Density-matrix conditions for a 12-site piece of the triangular lattice in the attractive Hubbard model

The sites, with one orbital each, lie on a triangular grid:

   1                   2
 3   4   5   6   7   8   9
  10      11      12

The 16 nearest-neighbour bonds are 3–4–…–9, 1–3, 1–4, 2–8, 2–9, 3–10, 4–10, 5–11, 6–11, 7–12 and 8–12. The Hamiltonian is H = −t Σ hᵢⱼ + U Σ nᵢ↑nᵢ↓, where hᵢⱼ = Σσ (c†ᵢσ cⱼσ + h.c.) hops along a bond. Here t = 1 and U = −6, so energies are in units of t.

We bound E₀, the lowest energy of this finite lattice model with 12 electrons and any spin, by minimizing ⟨H⟩ under conditions that every two-electron density matrix obeys. The dual solutions are verified in interval arithmetic.

Bounds are rounded outwards (lower ones down, upper ones up, after a tiny safety margin that can shift even round values). Gaps, gains and their percentages come from the printed numbers.

The one-electron levels are −2.829, −2.622, −1.974, −1.007, 0, 0.321, 0.650, 1, 1.339, 1.426, 1.728 and 1.968, so 12 free electrons close a shell below a gap of 0.329. The best determinant found gives E₀ ≤ −40.286 and a Lanczos vector of spin 0 over 853,776 determinants gives E₀ ≤ −42.142, a correlation energy of 1.856.

Averaged over spin rotations and the four permutations of the sites that preserve H, the one- and two-electron density matrices have 2967 distinct entries, which fix ⟨H⟩ and are tied by ⟨Σnᵢ⟩ = 12 and ⟨c†c(Σnᵢ − 12)⟩ = 0. Condition D asks for ⟨A†A⟩ ≥ 0 for every combination A of products cc, which gives blocks of 78 singlet and 66 triplet pairs. Alone, it lets all 66 electron pairs take the ground state of two electrons with the one-body terms divided by 11. That energy is at least −6.0169 for a singlet and −0.4956 for a triplet, so E₀ ≥ 66×(−6.0169) = −397.1154. This puts 5.14 electrons in one orbital.

Q does the same for c†c†, and G for c†c less a constant, with 144 charge and 144 spin operators. T1 and T2 ask for ⟨A†A + AA†⟩ ≥ 0 with A made of ccc or of c†cc, in which three-electron terms cancel. Here their terms lie on at most two sites or on one of the 20 connected triples. Symmetry splits the blocks further.

conditions | largest block | seconds | E₀ ≥ | gap/correlation energy
DQ | 57 | 4.0 | −396.001 | 19066%
DG | 102 | 11 | −43.254 | 60%
DQG | 102 | 13 | −42.811 | 36%
DQG + T1 | 121 | 15 | −42.713 | 31%
DQG + T2 terms within a bond | 102 | 17 | −42.781 | 34%
DQG + T2 terms on any two sites | 286 | 24 | −42.441 | 16%
DQG + T1 + T2 | 373 | 44 | −42.320 | 9.6%

The optima found violate the missing conditions by these lowest eigenvalues, for A with a unit vector of coefficients over distinct products of spin orbitals.

optimum | Q (singlet, triplet) | G (charge, spin) | T1 (spin ½, 3/2) | T2 (spin ½, 3/2)
D | −2.6, −2.6 | −16, −26 | −3.3, −3.2 | −26, −26
DQ | imposed | −0.094, −5.0 | −0.50, −0.50 | −5.0, −5.0
DG | −0.14, −0.042 | imposed | −0.11, −0.0024 | −0.19, −0.12
DQG | imposed | imposed | −0.062, −0.029 | −0.077, −0.061
DQG + T1 | imposed | imposed | imposed | −0.068, −0.045

A most violated T2 operator at the DQG optimum has 4%, 78% and 18% of its weight on one, two and three sites. Of the 0.491 that T1 and T2 gain together, T1 alone brings 20% and T2 within bonds 6%. Taking one block out of DQG lowers its unrounded bound by 353.189 for G's spin block, 0.243 for Q's singlets, 0.060 for G's charge block and 0.045 for D's singlets, and by under 0.001 for D's triplets or Q's triplets. Some of the uncertified optimal moments compare with the symmetry-averaged trial state's as follows.

moment | DQ | DQG | all five | trial state
⟨n₁⟩ | 1.000 | 1.388 | 1.432 | 1.480
⟨n₂⟩ | 1.000 | 0.876 | 0.901 | 0.856
⟨n₃⟩ | 1.000 | 0.653 | 0.632 | 0.587
⟨n₄⟩ | 1.000 | 0.806 | 0.727 | 0.643
⟨n₅⟩ | 1.000 | 1.148 | 1.168 | 1.250
⟨n₁↑n₁↓⟩ | 5.500 | 0.645 | 0.663 | 0.686
⟨n₂↑n₂↓⟩ | 5.500 | 0.376 | 0.386 | 0.360
⟨n₃↑n₃↓⟩ | 5.500 | 0.262 | 0.245 | 0.220
⟨n₄↑n₄↓⟩ | 5.500 | 0.325 | 0.277 | 0.236
⟨n₅↑n₅↓⟩ | 5.500 | 0.509 | 0.515 | 0.561
⟨h₁₃⟩ | 0.000 | 0.723 | 0.719 | 0.730
⟨h₁₄⟩ | 0.000 | 0.617 | 0.634 | 0.645
⟨h₂₈⟩ | 0.000 | 0.707 | 0.701 | 0.693
⟨h₂₉⟩ | 0.000 | 0.966 | 0.962 | 1.035
⟨h₃₄⟩ | 0.000 | 0.614 | 0.622 | 0.618
⟨S₁·S₃⟩ | 0.000 | −0.033 | −0.035 | −0.038
⟨S₁·S₄⟩ | 0.000 | −0.027 | −0.031 | −0.033
⟨S₂·S₈⟩ | 0.000 | −0.030 | −0.035 | −0.037
⟨S₂·S₉⟩ | 0.000 | −0.048 | −0.052 | −0.059
natural occupation 5 | 1.000 | 1.576 | 1.562 | 1.564
natural occupation 6 | 1.000 | 1.157 | 1.112 | 1.189
natural occupation 7 | 1.000 | 0.743 | 0.688 | 0.667
natural occupation 8 | 1.000 | 0.393 | 0.420 | 0.432

As the electron number N varies, the first three rungs give these lower bounds.

N | best determinant | trial spin | E₀ ≤ | DQ | DG | DQG | last gap/correlation energy
8 | −28.245 | 0 | −30.514 | −169.119 | −31.026 | −30.939 | 19%
9 | −29.785 | 1/2 | −31.982 | −217.070 | −34.312 | −34.102 | 96%
10 | −34.462 | 0 | −36.488 | −271.018 | −37.396 | −37.123 | 31%
11 | −35.812 | 1/2 | −37.913 | −330.833 | −40.379 | −40.025 | 101%
12 | −40.286 | 0 | −42.142 | −396.001 | −43.254 | −42.811 | 36%
13 | −41.516 | 1/2 | −43.309 | −336.936 | −46.020 | −45.500 | 122%
14 | −46.043 | 0 | −47.557 | −282.971 | −48.694 | −48.134 | 38%